24 strictly correlated electrons in a Gaussian dot

In the continuous plane, 24 electrons have a density ρ ∝ exp(−r²). Pairs at distance d repel with w = 1/d − 1/√(d² + 16). V is the least mean repulsion of any plan, a joint distribution of the 24 positions with density ρ.

Bounds on V are rounded outwards (lower ones down, upper ones up), and percentages come from the printed numbers unless stated otherwise.

A first bound uses only ∫r²ρ = 24·1 = 24. As Σ_{i<j} d² = 24Σ|r_i|² − |Σr_i|², the mean d² of the 276 pairs is at most (2/23)·24 ≈ 2.09, and since w is falling and convex in d², V is at least 276 times w at that d²: V ≥ 126.

Upper bounds. The mean number N(r) within r is 1, 2, … at r = 0.206, 0.295, 0.365, 0.427, 0.483, 0.536, 0.587, 0.637, 0.686, 0.734, 0.783, 0.833, 0.883, 0.936, 0.990, 1.05, 1.11, 1.18, 1.25, 1.34, 1.44, 1.58, 1.78. Cut ρ into 2400 thin annuli of equal weight, deal them into 100 equally likely configurations, optimize each one's angles and rotate it at random. Placing electrons at N(r) = t, 1 + t, 2 + t, … for 0 < t < 1 gives V ≤ 210.290, the zigzag t, 2 − t, 2 + t, 4 − t, 4 + t, … gives 210.175, and annealing the deal gives 209.856 (26 s).

Lower bounds. Suppose w ≥ g = u(r) + u(r′) + Σ_{l≤L} K_l(r, r′) cos lθ at all radii and mutual angles θ, where each kernel K_l is positive semidefinite. Summed over all pairs and self-pairs, its term is a sum of squared multipole moments, which average at least those of ρ (zero for l > 0). So V ≥ 23∫ρu + ½∬ρρK₀ − ½Σ∫ρK_l(r, r). A semidefinite program finds g in 22 radial splines, and interval arithmetic checks it everywhere, lowering it slightly where needed. Gaps to the best plan are relative to its repulsion:
L | unknowns | V ≥ | gap | time | g at r = r′ = 0.83
0 | 253 | 119.264 | 43% | 5 s | 0.371
1 | 506 | 170.123 | 19% | 9 s | 0.610 + 0.369 cos θ
2 | 759 | 191.284 | 8.8% | 8 s | 0.757 + 0.583 cos θ + 0.198 cos 2θ
3 | 1012 | 201.041 | 4.2% | 11 s | 0.860 + 0.745 cos θ + 0.332 cos 2θ + 0.121 cos 3θ
4 | 1265 | 205.758 | 2.0% | 9 s | 0.930 + 0.851 cos θ + 0.417 cos 2θ + 0.193 cos 3θ + 0.068 cos 4θ
6 | 1771 | 209.052 | 0.38% | 16 s | 1.022 + 1.005 cos θ + 0.546 cos 2θ + 0.300 cos 3θ + 0.156 cos 4θ + 0.070 cos 5θ + 0.023 cos 6θ
8 | 2277 | 209.614 | 0.12% | 29 s | 1.062 + 1.074 cos θ + 0.605 cos 2θ + 0.350 cos 3θ + 0.198 cos 4θ + 0.105 cos 5θ + 0.050 cos 6θ + 0.020 cos 7θ + 0.005 cos 8θ
12 | 3289 | 209.636 | 0.10% | 80 s | 1.067 + 1.081 cos θ + 0.612 cos 2θ + 0.357 cos 3θ + 0.204 cos 4θ + 0.110 cos 5θ + 0.054 cos 6θ + 0.023 cos 7θ + 0.008 cos 8θ + 0.002 cos 9θ
Terms of g under 0.0005 in size are left out.

So 209.636 ≤ V ≤ 209.856. What follows is uncertified. In the best plan, multipole fluctuations account for 5% of the unrounded gap (l = 1), 4% (l = 2), 4% (l = 3), 3% (l = 4), 4% (l = 5), 2% (l = 6) and 2% (l = 9). The rest is any other l, w − g on the plan's pairs, and discretization.

The bound's derivative approximates the Kantorovich potential v = δV/δρ; a trap −v would balance the repulsion. The last three columns are averages over the best plan, for an electron at r and for the count within r:
r | N(r) | ρ | v − v(2.2) | outward force | distance to nearest neighbour | count's variance
0.091 | 0.20 | 7.6 | 22.8 | 3.3 | 0.38 | 0.2
0.16 | 0.61 | 7.4 | 22.5 | 5.4 | 0.38 | 0.2
0.37 | 3.07 | 6.7 | 20.7 | 11 | 0.38 | 0.3
0.52 | 5.69 | 5.8 | 18.8 | 14 | 0.41 | 0.7
0.65 | 8.27 | 5.0 | 16.8 | 16 | 0.43 | 0.8
0.77 | 10.73 | 4.2 | 14.9 | 16 | 0.45 | 0.3
0.9 | 13.32 | 3.4 | 12.8 | 16 | 0.48 | 0.7
1 | 15.17 | 2.8 | 11.2 | 16 | 0.53 | 0.5
1.2 | 18.31 | 1.8 | 8.24 | 14 | 0.57 | 0.5
1.4 | 20.62 | 1.1 | 5.79 | 11 | 0.69 | 0.6
1.9 | 23.35 | 0.21 | 1.60 | 6.2 | 1.0 | 0.3
2.2 | 23.81 | 0.060 | 0 | 4.5 | 1.2 | 0.2

How closely the rounded series for g follow w at r = r′ = 0.83 (rounded and not yet lowered, they can slightly exceed it):
θ | w | L = 1 | L = 2 | L = 4 | L = 12
15° | 4.366 | 0.966 | 1.492 | 2.284 | 3.013
30° | 2.079 | 0.930 | 1.361 | 1.841 | 2.034
45° | 1.327 | 0.871 | 1.169 | 1.327 | 1.323
60° | 0.960 | 0.795 | 0.950 | 0.920 | 0.957
75° | 0.747 | 0.706 | 0.736 | 0.687 | 0.748
90° | 0.612 | 0.610 | 0.559 | 0.581 | 0.613
105° | 0.522 | 0.514 | 0.435 | 0.519 | 0.522
120° | 0.460 | 0.426 | 0.367 | 0.455 | 0.461
150° | 0.392 | 0.290 | 0.351 | 0.368 | 0.392
180° | 0.372 | 0.241 | 0.372 | 0.371 | 0.372

Each program's dual is a relaxed pair distribution. In any plan 24 + 2⟨Σ_{i<j} cos lθ⟩ is a mean square, but these distributions need to keep it nonnegative only for l ≤ L:
l | L = 1 | L = 2 | L = 4 | L = 12 | plan
1 | 0.2 | 0.1 | 0.3 | 0.3 | 0.3
2 | −519 | 0.8 | 0.5 | 1.2 | 1.0
3 | 92 | −503 | 4 | 0.6 | 1.2
4 | 548 | 108 | 2.6 | 6 | 7
5 | −86 | 65 | −423 | 6 | 3
6 | −470 | 506 | 136 | 3 | 6